O(2) quantum rotors on the two-leg ladder

Each site of the infinite two-leg ladder has a unit vector n with 2 components, whose squared angular momentum L² has levels l². A site has 2 leg bonds and 1 rung bond.
H = ½ Σ L_i² − 3 Σ_leg n_i·n_j − 3 Σ_rung n_i·n_j.
Bound the ground-state energy per site, e.

Bounds are rounded outwards (lower ones down, upper ones up). Gaps come from the printed bounds.

Write the coupling as −(9/2)n·γn, where the matrix γ has 1/3 on leg bonds and 1/3 on rung bonds. Then −1 ≤ γ ≤ 1, and dropping L² gives e ≥ −9/2. Next give each bond the share |γ_ij| of its ends' kinetic energy. Its ground state is rotation invariant, and there it is |γ_ij| times the pendulum L² − 9 cos θ, with cos θ = n_i·n_j, which is tridiagonal on the zonal harmonics C_l, since cos θ C_l = ½(C_(l+1) + C_|l−1|). Its off-diagonal entries are negative, so putting any positive numbers in place of the C_l bounds it by the least ratio of a row's value to its C_l. Successive ratios C_l/C_(l−1) = 0.772, 0.47, 0.304, 0.244, 1, 1, … give at least −6.948. The shares add up to ½ per site, so e ≥ −3.474.

Completing a square gives L_i² ≥ div F_i − F_i² for any tangent field F_i. For a matrix B = b(γ), let F_i be the part of (Bn)_i tangent to the sphere, and s = n_i·(Bn)_i. Then L_i² ≥ B_ii − s + s² − (Bn)_i², and s² − s ≥ −1/4. What is left of H is a quadratic form in unit vectors, which its extreme eigenvalue bounds, so
e ≥ ½ tr b − 1/8 − ½ max(b² + 9γ),
with the trace taken per site and the maximum over −1 ≤ γ ≤ 1. Closed walks, with steps u = 1/3 and v = 1/3, give tr γ² = 2u² + v² = 1/3, tr γ⁴ = 6u⁴ + 12u²v² + v⁴ = 19/81 and tr γ⁶ = 20u⁶ + 90u⁴v² + 30u²v⁴ + v⁶ = 47/243, while tr γ = tr γ³ = tr γ⁵ = 0.
b = 2.25 − 2γ has tr b = 2.25 and b² + 9γ = 5.0625 + 4γ² ≤ 9.063, so e ≥ −3.532.
b = 2.93 − 1.91γ − 0.91γ² has tr b ≈ 2.62667 and b² + 9γ = 8.5849 − 2.1926γ − 1.6845γ² + 3.4762γ³ + 0.8281γ⁴ ≤ 9.013, so e ≥ −3.319.
b = 3 − 1.5γ − 0.84γ² − 0.58γ³ has tr b = 2.72 and b² + 9γ = 9 − 2.79γ² − 0.96γ³ + 2.4456γ⁴ + 0.9744γ⁵ + 0.3364γ⁶ ≤ 9.007, so e ≥ −3.269.
The spherical model's b = √(9 − 9γ) has tr b ≥ 2.8057 by Gauss quadrature, so e ≥ −3.223, which is the spin-wave energy less 1/8.

From above, independent rotors with |ψ|² = exp(κ cos θ) have ⟨cos θ⟩ = m(κ) = I₁(κ)/I₀(κ) and energy (1/8)κm − (9/2)m². At κ = 6.1, m = 0.9139 and e ≤ −3.061.

The table collects the lower bounds, by the degree of b. Gaps to −3.061 are relative to the best trial state's zero-point energy, −3.061 + 9/2 = 1.439.
method | e ≥ | gap | seconds
single bonds | −3.474 | 29% | –
degree 1 | −3.532 | 33% | 0.005
degree 2 | −3.319 | 18% | 0.009
degree 3 | −3.269 | 14% | 0.02
degree 5 | −3.242 | 13% | 0.02
degree 8 | −3.231 | 12% | 0.09
square root | −3.223 | 11% | 0.1
So −3.223 ≤ e ≤ −3.061. Second-order perturbation theory gives −(9 + 1/2 × 9)/2 ≈ −6.750, below the proved floor. Spin waves give −9/2 + 1/2 × 2.806 ≈ −3.10, which isn't excluded.

With the coupling scaled, and the better lower bound's gap relative to the size of the upper bound:
factor | e ≥ (bonds) | e ≥ (square root) | e ≤ | state | gap
1/8 | −0.229 | −0.192 | −0.099 | product | 94%
1/4 | −0.630 | −0.549 | −0.434 | product | 26%
1/2 | −1.535 | −1.384 | −1.249 | product | 11%
2 | −7.536 | −7.142 | −6.940 | product | 2.9%
4 | −15.930 | −15.320 | −15.062 | product | 1.7%
16 | −67.83 | −66.52 | −66.06 | product | 0.70%